Weighted clusters for a compass-type model on an eight-coordinated tetragonal net, K = (1, 0.4)

Spins 1/2 with Pauli matrices σ = (X, Y, Z) sit on an infinite eight-coordinated tetragonal net. Its 3D cell has two sites (A1, A2), and A2(1,−1,0) is A2 shifted by (1,−1,0) cells. Each cell's eight bonds form two symmetry classes:
class 1, K₁ = 1: x-bonds A1–A2, A1–A2(1,−1,0), A1–A2(1,0,1), A1–A2(0,−1,1) (making separate nets)
class 2, K₂ = 0.4: y-bonds A1–A1(1,0,0), A2–A2(0,1,0); z-bonds A1–A1(0,1,0), A2–A2(1,0,0) (making sheets)
H = Σ K σᵞᵢσᵞⱼ counts each bond once. Here γ is the bond's own axis. Bound the ground-state energy per site, e.

Bounds are rounded outwards (lower ones down, upper ones up), and a tiny safety margin can shift even round values. Gaps and percentages come from the printed numbers.

Let k₁, k₂ be the means of ⟨σᵞσᵞ⟩ over each class. Then e = 2k₁ + 0.8 k₂. A symmetry that permutes the bonds' axes permutes X, Y and Z with them, by a rotation that includes time reversal if the permutation is odd. A site's half of its bonds splits by axis into anticommuting sums, with norms (2, 0.4, 0.4) at A1. Their squares add, so e ≥ −√(2² + 0.4² + 0.4²) ≥ −2.0785.

Any state bounds e from above. These repeat a unit along the given cell vectors, perhaps with commuting or disjoint gates on top, so that interval arithmetic can evaluate them on the infinite lattice.
optimized unit | repeated by | e ≤
two unentangled spins | (1,0,0) (0,1,0) (0,0,1) | −2 + 10⁻⁶
two spins with 8 commuting gates exp(−iθSᶻSᶻ), one a bond, in local axes | (1,0,0) (0,1,0) (0,0,1) | −2.0199
one 14-site cluster | (2,1,0) (1,−1,−1) (0,2,−1) | −2 + 10⁻⁶
one 16-site cluster joined by four 4-site gates | (2,−1,1) (1,2,0) (1,−1,−1) | −2.0048

For Anderson's cluster bound, spread one cell's total couplings, 4 for k₁ and 1.6 for k₂, over the matching terms in a cluster, to make an operator W. Averaged over its symmetry copies, ⟨W⟩ = 2e in the ground state, so e ≥ λ/2 for its lowest eigenvalue λ. The weights can be tuned, and other terms added with weights that cancel over equivalent places, since neither changes that average. These are six of 50 clusters tried with tuned weights, each the best trade-off of bound and simplicity in its size range, except V, picked as a weaker contrast:
I, a square with one of its 20 neighbours: A1, A2, A2(1,0,0), A1(0,1,0), A1(−1,1,0)
II, a square with three of its 21 neighbours: A1, A2, A2(1,0,0), A2(1,−1,0), A2(0,−1,0), A1(1,0,0), A1(0,1,0)
III, a class-1 bond with seven of its 14 neighbours: A1, A2, A1(−1,1,0), A1(−1,0,0), A1(0,1,0), A2(1,0,0), A2(0,−1,0), A1(1,0,0), A1(0,−1,0)
IV, a class-1 bond with nine of its 14 neighbours: A1, A2, A1(−1,1,0), A1(−1,0,0), A1(0,1,0), A2(1,0,0), A2(0,−1,0), A1(1,0,0), A1(0,−1,0), A2(−1,0,0), A2(0,1,0)
V, A1 with four of its eight neighbours and six further sites: A1, A1(1,0,0), A1(−1,0,0), A1(0,1,0), A1(0,−1,0), A2(1,0,0), A2(0,−1,0), A2(0,0,1), A2(1,−1,1), A1(0,0,1), A1(0,0,−1)
VI, a class-1 bond with ten of its 14 neighbours: A1, A2, A1(−1,1,0), A2(1,−1,0), A1(−1,0,0), A1(0,1,0), A2(1,0,0), A2(0,−1,0), A1(1,0,0), A1(0,−1,0), A2(−1,0,0), A2(0,1,0)

The table has certified lower bounds on e, with the number of free weights in brackets. The gap is from a row's best bound to the best trial state's energy, relative to that energy's magnitude, 2.0199.
cluster | sites | bonds by class | equal weights | tuned weights | added pair terms | added four-site terms | gap | seconds
I | 5 | 3+3 | −2.0722 | −2.0629 (4) | −2.0629 (19) | −2.0550 (46) | 1.7% | 0.2
II | 7 | 4+6 | −2.0588 | −2.0412 (3) | −2.0412 (21) | −2.0412 (127) | 1.1% | 0.6
III | 9 | 6+8 | −2.0554 | −2.0321 (6) | −2.0305 (38) | not run | 0.52% | 1
IV | 11 | 8+10 | −2.0452 | −2.0232 (8) | −2.0229 (63) | not run | 0.15% | 33
V | 11 | 12+4 | −2.1975 | −2.1446 (1) | −2.0830 (9) | not run | 3.1% | 1
VI | 12 | 9+12 | −2.0373 | −2.0230 (5) | −2.0226 (35) | not run | 0.13% | 15
On VI, tuned weights close 82% of the gap from −2.0373 and added pair terms 2.3%. The 9 sites of III beat the 11 of V by 0.0525.

Number the sites of IV from 1 to 11. Each row's terms share its weight evenly.
for | terms | equal weight | mean in a ground state of that W | tuned weight
k₁ | 1–2 | 0.5 | −0.946 | 3.2
k₁ | 2–3 | 0.5 | −0.969 | 0.5
k₁ | 4–7, 5–6 | 1 | −0.985 | 0.1
k₁ | 4–10, 5–11 | 1 | −0.983 | 0.2
k₁ | 6–8, 7–9 | 1 | −0.984 | 0
k₂ | 1–4, 1–5 | 0.32 | −0.108 | 0.4
k₂ | 1–8, 1–9 | 0.32 | −0.160 | 0.3
k₂ | 2–6, 2–7 | 0.32 | −0.084 | 0.4
k₂ | 2–10, 2–11 | 0.32 | −0.111 | 0.4
k₂ | 3–4, 3–5 | 0.32 | −0.107 | 0.1
Equal weights let k₁ be −0.985 on 4–7 but −0.946 on the equivalent 1–2. Tuning gives these two terms the weights 0.050 and 3.2, and both means become −0.987 in a mixture of the tuned W's lowest states. With these rounded weights, interval Cholesky factorization proves W ≥ −4.0468, so e ≥ −2.0234. The table's −2.0232 comes from a separate certificate, with the weights tuned to seven decimals.

The best lower bound is the table's entry for VI with added pair terms, whose certificate isn't printed. So −2.0226 ≤ e ≤ −2.0199, which is 0.0199 to 0.0226 below the unentangled state's −2. Diagonalizing 16 sites with periods (2,−2,0) (1,1,1) (1,1,−1) gives an uncertified −2.0201.
uncertified mean | optimum of cluster VI | best trial state | difference × coefficient in e
k₁ | −0.9873 | −0.9901 | −0.0056
k₂ | −0.0601 | −0.0496 | 0.0084
The last column adds up to 0.0028, which differs from cluster VI's gap of 0.0027 owing to rounding.

Retuning cluster IV, without added terms, at other values of K₂ gives these bounds, beside its uncertified means:
K₂ | e ≥ | k₁ | k₂
−0.2 | −2.0054 | −1.00 | 0.03
0 | −2.0001 | −1.00 | 0.00
0.2 | −2.0054 | −1.00 | −0.03
0.6 | −2.0561 | −0.97 | −0.10
0.8 | −2.1077 | −0.93 | −0.16
1.2 | −2.2875 | −0.78 | −0.30
Used as a trial state at another K₂, the original ground state has energy e + (2k₂)(K₂ − 0.4), which can't be below that row's bound. Since e ≤ −2.0199, K₂ = 0.6 gives k₂ ≥ (−2.0561 + 2.0199)/0.4 ≥ −0.091 and K₂ = 0.2 gives k₂ ≤ (−2.0054 + 2.0199)/(−0.4) ≤ −0.036.